An electron in a layer with image forces, an electric field and a Robin wall: local-energy bounds

In effective atomic units, H = −½ d²/dz² − 0.25/z + 0.25z acts in the 1D continuum region 0 < z < 3, with ψ = 0 at z = 0 and ∂ψ/∂z = −½ψ at z = 3. The 1/z term is the attraction to an image charge. The electric force is 0.25, towards the left wall. Bound E, the lowest level, from both sides.

Bounds are rounded outwards (lower ones down, upper ones up). Gaps come from the printed numbers.

Put z = 3x and write ψ = f(x). On 0 < x < 1,
  Hf = [−2x f″ − (3 − 27x²)f]/(36x).
The boundary conditions are f(0) = 0 and f′(1) = −(3/2)f(1). If f > 0 inside, E lies between the extremes of the local energy e = Hf/f (Barta). For e to stay finite, f needs f″(0) = −(3/2)f′(0).

For f = a₀ + a₁x + a₂x² + a₃x³ that means a₀ = 0, 3a₁ + 4a₂ = 0 and 3a₀ + 5a₁ + 7a₂ + 9a₃ = 0, so f = 36x − 27x² + x³ = x(36 − 27x + x²). Then e = (23 + 323x − 243x² + 9x³)/(432 − 324x + 12x²), which is least at x = 0 and greatest at x = 1, so 23/432 ≤ E ≤ 14/15.

Degree 4 allows:
  f = x(12 − 9x − 7x² + 6x³) = 12x − 9x² − 7x³ + 6x⁴,
  f′ = 12 − 18x − 21x² + 24x³,
  f″ = −18 − 42x + 72x²,
  36x·Hf = 111x² + 201x³ − 261x⁴ − 189x⁵ + 162x⁶,
  e = (37 + 67x − 87x² − 63x³ + 54x⁴)/(144 − 108x − 84x² + 72x³).
Expand both polynomials in x^j(1 − x)^(4 − j):
j | numerator | denominator | ratio
0 | 37 | 144 | 0.257
1 | 215 | 468 | 0.459
2 | 336 | 456 | 0.737
3 | 112 | 156 | 0.718
4 | 8 | 24 | 0.333
The denominators are positive, so f has no other zero and e is a weighted mean of the ratios. Rows 0 and 2, rounded outwards, prove 0.256 ≤ E ≤ 0.737. Subdivision sharpens that to 0.256 ≤ E ≤ 0.629, with e least at x = 0.

Degree 6 does better:
  f = x(28 − 21x − 42x² + 67x³ − 34x⁴ + 6x⁵) = 28x − 21x² − 42x³ + 67x⁴ − 34x⁵ + 6x⁶,
  f′ = 28 − 42x − 126x² + 268x³ − 170x⁴ + 36x⁵,
  f″ = −42 − 252x + 804x² − 680x³ + 180x⁴,
  36x·Hf = 567x² − 726x³ + 592x⁴ − 1392x⁵ + 1791x⁶ − 918x⁷ + 162x⁸,
  e = (567 − 726x + 592x² − 1392x³ + 1791x⁴ − 918x⁵ + 162x⁶)/(1008 − 756x − 1512x² + 2412x³ − 1224x⁴ + 216x⁵).
Expand both polynomials in x^j(1 − x)^(6 − j):
j | numerator | denominator | ratio
0 | 567 | 1008 | 0.5625
1 | 2676 | 5292 | 0.5057
2 | 5467 | 9828 | 0.5563
3 | 5056 | 8964 | 0.5640
4 | 2412 | 4500 | 0.5360
5 | 628 | 1224 | 0.5131
6 | 76 | 144 | 0.5278
Rows 1 and 3, rounded outwards, prove 0.5056 ≤ E ≤ 0.5641. Subdivision sharpens that to 0.5240 ≤ E ≤ 0.5625, with e least near x = 0.93.

The next level is Δ ≈ 1.04 higher. Polynomials fitted to flatten e about a numerical solution's energy, checked exactly, give:
degree | lower | upper | gap/Δ | seconds
5 | 0.502 | 0.572 | 0.067 | 0.008
7 | 0.5364 | 0.5419 | 0.0053 | 0.01
9 | 0.539160 | 0.539260 | 9.6e-5 | 0.01
11 | 0.5392094 | 0.5392110 | 1.5e-6 | 0.02
14 | 0.5392101967 | 0.5392101990 | 2.2e-9 | 0.03

At E ≈ 0.5392 the eigenfunction's series begins x − 0.75x² − 1.43x³ + 1.91x⁴ + 0.0445x⁵, and f/28 begins x − 0.75x² − 1.5x³ + 2.39x⁴ − 1.21x⁵. The printed f of degree 6 has ⟨z⟩ ≈ 1.634, against 1.638 for the eigenfunction (both uncertified). Its bounds are 0.037 Δ apart, while its mean energy is only 1.9e-5 Δ above E (from unrounded values).

The lowest level of H + gz is concave in g, with slope ⟨z⟩. Local-energy bounds put it above 0.555550 at g = 0.01, above 0.522785 at g = −0.01 and below 0.539211 at g = 0. The two chords give 1.6339 ≤ ⟨z⟩ ≤ 1.6426.